Temple's bound for an excited level of H₇⁶⁺ as an uneven chain

Nuclei 1–7, each of charge 1, are fixed on the z axis at 0, 0.9, 1.5, 2.4, 3.3, 3.9 and 4.8. An electron in ℝ³, at distances r₁, …, r₇ from them, has H = −½Δ − 1/r₁ − … − 1/r₇ in atomic units. We enclose the lowest level E of symmetry σu from a trial function's mean ⟨H⟩ and variance σ².

Bounds are rounded outwards (lower ones down, upper ones up), and gaps come from the printed numbers. Each basis's ⟨H⟩ and Eckart's numerator are rounded up, and ρ and Eckart's denominator down.

The point group D∞h makes the sites within {1,7}, {2,6} and {3,5} equivalent. The distances, which the sums use unrounded, are
site | to 1 | to 2 | to 3 | to 4 | to 5 | to 6 | to 7 | others' charge/distance, summed
1 | 0 | 0.9 | 1.5 | 2.4 | 3.3 | 3.9 | 4.8 | 2.96
2 | 0.9 | 0 | 0.6 | 1.5 | 2.4 | 3 | 3.9 | 4.45
3 | 1.5 | 0.6 | 0 | 0.9 | 1.8 | 2.4 | 3.3 | 4.72
4 | 2.4 | 1.5 | 0.9 | 0 | 0.9 | 1.5 | 2.4 | 4.39

All trial functions below have E's symmetry. If ρ is at most the next level of that symmetry, then ⟨(H−E)(H−ρ)⟩ ≥ 0, so E ≥ ⟨H⟩ − σ²/(ρ − ⟨H⟩) once ⟨H⟩ < ρ. Birman–Schwinger with N Sturmian shells on each of the 7 sites and a bounded tail certifies these floors under the first three such levels:
N | lowest | second | third | time
2 | −5.82 | −4.73 | −3.86 | 20 ms
4 | −4.59 | −3.13 | −2.10 | 20 ms
6 | −4.35 | −2.77 | −1.86 | 20 ms
8 | −4.30 | −2.67 | −1.80 | 30 ms
12 | −4.28 | −2.64 | −1.77 | 80 ms
20 | −4.270 | −2.622 | −1.757 | 1.7 s
So take ρ = −2.63.

As a first trial function u, add up
3e^(−2rᵢ²) + e^(−12rᵢ²) for i = 1, and its negative for i = 7;
9e^(−2rᵢ²) + 4e^(−12rᵢ²) for i = 2, and its negative for i = 6;
5e^(−0.4rᵢ²) + 10e^(−2rᵢ²) + 4e^(−12rᵢ²) for i = 3, and its negative for i = 5.
With T = −½Δ and V = T − H, normalized u has ⟨T⟩ = 1.91, ⟨V⟩ = 6.16, ‖Tu‖² = 8.35, 2⟨Tu,Vu⟩ = 32.60 and ⟨V²⟩ = 43.36. So ⟨H⟩ is in [−4.25, −4.24] and σ² = ‖Hu‖² − ⟨H⟩² ≈ 8.35 − 32.60 + 43.36 − 18.04, from unrounded integrals, is at most 1.07, which gives E ≥ −4.25 − 1.07/1.61 ≥ −4.92.

Now give each site Gaussians with exponents 0.04×2.5ʲ, j = 0–32 for s, 0–16 for p, 0–7 for d and 2–5 for f, and keep their combinations of that symmetry; the interval integrals take 20 s. Temple uses the Ritz vector, and Lehmann's bound is Temple's maximized over the basis, which grows in j or in angular momentum, whichever gives the smaller σ². The split is the percentage of σ² within 0.06 of a site, from 0.06 to 0.6, and beyond 0.6 (uncertified).
basis | size | ⟨H⟩ | σ² ≤ | split | Temple | Lehmann | its gap/(−E)
s, j≤4 | 15 | −4.208 | 1.78 | 40/52/8 | −5.34 | −5.11 | 21%
s, j≤7 | 24 | −4.265 | 0.700 | 83/16/1 | −4.70 | −4.63 | 8.6%
s, j≤11 | 36 | −4.2663 | 0.156 | 75/23/2 | −4.362 | −4.352 | 2.0%
s, j≤16 | 51 | −4.2663 | 0.0505 | 24/70/6 | −4.298 | −4.294 | 0.65%
sp, j≤16 | 119 | −4.26837 | 0.0138 | 87/11/2 | −4.2768 | −4.2764 | 0.19%
sp, j≤21 | 134 | −4.26837 | 0.00316 | 45/47/8 | −4.2703 | −4.2700 | 0.038%
spd, j≤21 | 158 | −4.268419 | 0.00126 | 97/2/1 | −4.26919 | −4.26917 | 0.018%
spd, j≤26 | 173 | −4.2684197 | 0.000163 | 79/16/5 | −4.268520 | −4.268512 | 0.0022%
spd, j≤32 | 191 | −4.2684197 | 4.65×10⁻⁵ | 24/57/19 | −4.268449 | −4.268443 | 0.00055%
spdf, j≤32 | 207 | −4.2684199 | 3.24×10⁻⁵ | 27/45/28 | −4.268440 | −4.268439 | 0.00045%
In the last row Temple's bound is 3.24×10⁻⁵/1.64 ≈ 2.0×10⁻⁵ under ⟨H⟩, and beats the Sturmian floor −4.270.

Raising the top exponent from 9.1×10⁶ to 8.9×10⁸ divides σ² by 7.7 and lifts Temple's bound by 0.00067, while the unrounded ⟨H⟩ moves by less than 10⁻⁹. A missing cusp costs variance in proportion to (charge × ψ)² at the site. The best ψ has |ψ| = 0.26 at {1,7}, |ψ| = 0.70 at {2,6}, |ψ| = 0.69 at {3,5} and |ψ| < 0.0001 at {4}, which, counting every site, predicts shares of 7%, 47%, 46% and <1%; within 0.06 of the sites, the row spd, j≤21 has 6%, 48%, 46% and <1%.

Leaving out some of the 207 functions moves the two unrounded bounds as follows:
left out | ⟨H⟩ rises by | Lehmann falls by
j>11 | 4.6×10⁻⁶ | 0.066
exponents up to 0.1 | 3.8×10⁻⁷ | 1.8×10⁻⁶
p | 0.00023 | 0.0051
d | 6.6×10⁻⁶ | 0.00029
f | 1.7×10⁻⁷ | 3.9×10⁻⁶
those on {1,7} | 0.0019 | 0.0026
those on {2,6} | 0.0063 | 0.31
those on {3,5} | 0.0062 | 0.020
those on {4} | 3.7×10⁻⁵ | 0.0012

The second level's floor from N = 2, −4.73, is under E itself and can't serve as ρ. With ρ = −3.13 from N = 4, Temple's last gap would be 2.8×10⁻⁵ in place of 2.0×10⁻⁵. Lehmann's method with two levels under ρ = −1.76 gives E ≥ −4.268432. Its floor for the second level of this symmetry, with the second Ritz value, puts that level in [−2.619328, −2.619303], which is [1.649091, 1.649129] above E. By Eckart's inequality, at most (⟨H⟩ − E)/(ρ − E) ≤ 1.3×10⁻⁵/1.63 ≤ 8.0×10⁻⁶ of the last Ritz vector's squared norm lies outside the true state. Altogether −4.268432 ≤ E ≤ −4.2684199.